Checking a proposed bound for the transverse-field Ising model on a graph of five sites and five bonds

Each site has a spin ½ with Pauli matrices X, Y, Z, and a string is a product of these. A bound on the lowest eigenvalue E₀ is claimed by adding the numbered lines. Is the proof sound, and is the claim true?
  (a) H = −Z₁Z₂ − Z₂Z₃ − Z₂Z₄ − Z₂Z₅ − Z₄Z₅ − 4X₁ − 4X₂ − 4X₃ − 4X₄ − 4X₅
    (1) −Z₂Z₄ − Z₂Z₅ − Z₄Z₅ ≥ −1, as the strings commute, and their product keeps the three terms from all being negative
    (2) −4X₁ ≥ −4
    (3) −4X₂ − Z₁Z₂ ≥ −√17, as these anticommute
    (4) −4X₃ − Z₂Z₃ ≥ −√17, as these anticommute
    (5) −4X₄ ≥ −4
    (6) −4X₅ ≥ −4
    Claim: E₀ ≥ −13 − 2√17
  (b) H = Z₁Z₂ + Z₂Z₃ + Z₂Z₄ + Z₂Z₅ − 2Z₄Z₅ − 5X₁ − 5X₂ − 5X₃ − 5X₄ − 5X₅
    (1) Z₂Z₄ + Z₂Z₅ − 2Z₄Z₅ ≥ −2, as one term is frustrated
    (2) −5X₁ ≥ −5
    (3) −5X₂ + Z₁Z₂ ≥ −√26, as these anticommute
    (4) −5X₃ + Z₂Z₃ ≥ −√26, as these anticommute
    (5) −5X₄ ≥ −5
    (6) −5X₅ ≥ −5
    Claim: E₀ ≥ −17 − 2√26

Proved bounds are rounded outwards (lower ones down, upper ones up). Percentages come from the rounded numbers as printed.

(a) Line by line:
(1) (−Z₂Z₄)(−Z₂Z₅) = Z₄Z₅, so when the first two terms are negative the third is negative too. The least value is −3, not −1.
(2) (−4X₁)² = 16, so the minimum is −4.
(3) (−4X₂ − Z₁Z₂)² = 17, so the minimum is −√17.
(4) (−4X₃ − Z₂Z₃)² = 17, so the minimum is −√17.
(5) (−4X₄)² = 16, so the minimum is −4.
(6) (−4X₅)² = 16, so the minimum is −4.
The left sides add up to H. With line (1) corrected, the argument proves only E₀ ≥ −3 − 4 − √17 − √17 − 4 − 4 = −15 − 2√17 ≥ −23.2463, against the claimed −13 − 2√17 ≈ −21.2462.

For an upper bound, take these blocks side by side (unnormalized, with Z = 1 on ↑):
  |↑⟩ + |↓⟩ on site 1, with ⟨X₁⟩ = 1, ⟨Z₁⟩ = 0
  4|↑↑↑⟩ + 3|↑↑↓⟩ + 3|↑↓↑⟩ + 3|↑↓↓⟩ + 3|↓↑↑⟩ + 3|↓↑↓⟩ + 3|↓↓↑⟩ + 4|↓↓↓⟩ on sites 2, 4 and 5, with ⟨X₂⟩ = ⟨X₄⟩ = ⟨X₅⟩ = 42/43, ⟨Z₂⟩ = 0, ⟨Z₂Z₄⟩ = ⟨Z₂Z₅⟩ = ⟨Z₄Z₅⟩ = 7/43
  |↑⟩ + |↓⟩ on site 3, with ⟨X₃⟩ = 1, ⟨Z₃⟩ = 0
A term's mean is the product of its parts' means in the blocks. This gives ⟨H⟩ = −7/43 − 7/43 − 7/43 − 4 − 4·(42/43) − 4 − 4·(42/43) − 4·(42/43) = −869/43 ≤ −20.2093. That does not contradict the claim.

On any set of mutually anticommuting strings P, Σ⟨P⟩² ≤ 1, because the operator Σ⟨P⟩P has the mean Σ⟨P⟩² and squares to that same number. These inequalities can be added with weights. The weighted sets
  1 × {Z₁Z₂, X₁}
  1 × {Z₂Z₃, X₃}
  1 × {Z₂Z₄, X₂}
  1 × {Z₂Z₅, X₅}
  1 × {Z₄Z₅, X₄}
add up to ⟨Z₁Z₂⟩² + ⟨Z₂Z₃⟩² + ⟨Z₂Z₄⟩² + ⟨Z₂Z₅⟩² + ⟨Z₄Z₅⟩² + ⟨X₁⟩² + ⟨X₂⟩² + ⟨X₃⟩² + ⟨X₄⟩² + ⟨X₅⟩² ≤ 5. By Cauchy–Schwarz, with each squared coupling divided by its coefficient in that sum,
  ⟨H⟩² ≤ 5·(1 + 1 + 1 + 1 + 1 + 16 + 16 + 16 + 16 + 16) = 425,
so E₀ ≥ −5√17 ≥ −20.6156. The claim is true, though its proof was not sound.

Hence −20.6156 ≤ E₀ ≤ −20.2093, a gap of 2.0% of the trial energy's depth below the spectrum's mean (at 0). Numerically (uncertified) E₀ ≈ −20.3386, so the lower bound has 68% of the slack.

(b) Line by line:
(1) (Z₂Z₄)(Z₂Z₅) = Z₄Z₅, so when the first two terms are negative the third is negative too. The least value is −4, not −2.
(2) (−5X₁)² = 25, so the minimum is −5.
(3) (−5X₂ + Z₁Z₂)² = 26, so the minimum is −√26.
(4) (−5X₃ + Z₂Z₃)² = 26, so the minimum is −√26.
(5) (−5X₄)² = 25, so the minimum is −5.
(6) (−5X₅)² = 25, so the minimum is −5.
The left sides add up to H. With line (1) corrected, the argument proves only E₀ ≥ −4 − 5 − √26 − √26 − 5 − 5 = −19 − 2√26 ≥ −29.1981, against the claimed −17 − 2√26 ≈ −27.1980.

For an upper bound, take these blocks side by side:
  |↑⟩ + |↓⟩ on site 1, with ⟨X₁⟩ = 1, ⟨Z₁⟩ = 0
  3|↑↑↑⟩ + 3|↑↑↓⟩ + 3|↑↓↑⟩ + 4|↑↓↓⟩ + 4|↓↑↑⟩ + 3|↓↑↓⟩ + 3|↓↓↑⟩ + 3|↓↓↓⟩ on sites 2, 4 and 5, with ⟨X₂⟩ = ⟨X₄⟩ = ⟨X₅⟩ = 42/43, ⟨Z₂⟩ = 0, ⟨Z₂Z₄⟩ = ⟨Z₂Z₅⟩ = −7/43, ⟨Z₄Z₅⟩ = 7/43
  |↑⟩ + |↓⟩ on site 3, with ⟨X₃⟩ = 1, ⟨Z₃⟩ = 0
This gives ⟨H⟩ = −7/43 − 7/43 − 2·(7/43) − 5 − 5·(42/43) − 5 − 5·(42/43) − 5·(42/43) = −1088/43 ≤ −25.3023. That does not contradict the claim.

The weighted sets
  4 × {Z₁Z₂, X₁}
  4 × {Z₂Z₃, X₃}
  3 × {Z₂Z₄, X₂}
  1 × {Z₂Z₅, X₂}
  2 × {Z₂Z₅, X₅}
  4 × {Z₄Z₅, X₄}
  2 × {Z₄Z₅, X₅}
add up to 4⟨Z₁Z₂⟩² + 4⟨Z₂Z₃⟩² + 3⟨Z₂Z₄⟩² + 3⟨Z₂Z₅⟩² + 6⟨Z₄Z₅⟩² + 4⟨X₁⟩² + 4⟨X₂⟩² + 4⟨X₃⟩² + 4⟨X₄⟩² + 4⟨X₅⟩² ≤ 20. By Cauchy–Schwarz,
  ⟨H⟩² ≤ 20·(1/4 + 1/4 + 1/3 + 1/3 + 4/6 + 25/4 + 25/4 + 25/4 + 25/4 + 25/4) = 1985/3,
so E₀ ≥ −25.7229. The claim is true, though its proof was not sound.

Hence −25.7229 ≤ E₀ ≤ −25.3023, a gap of 1.7% of the trial energy's depth below the spectrum's mean (at 0). Numerically E₀ ≈ −25.4306, so the lower bound has 69% of the slack.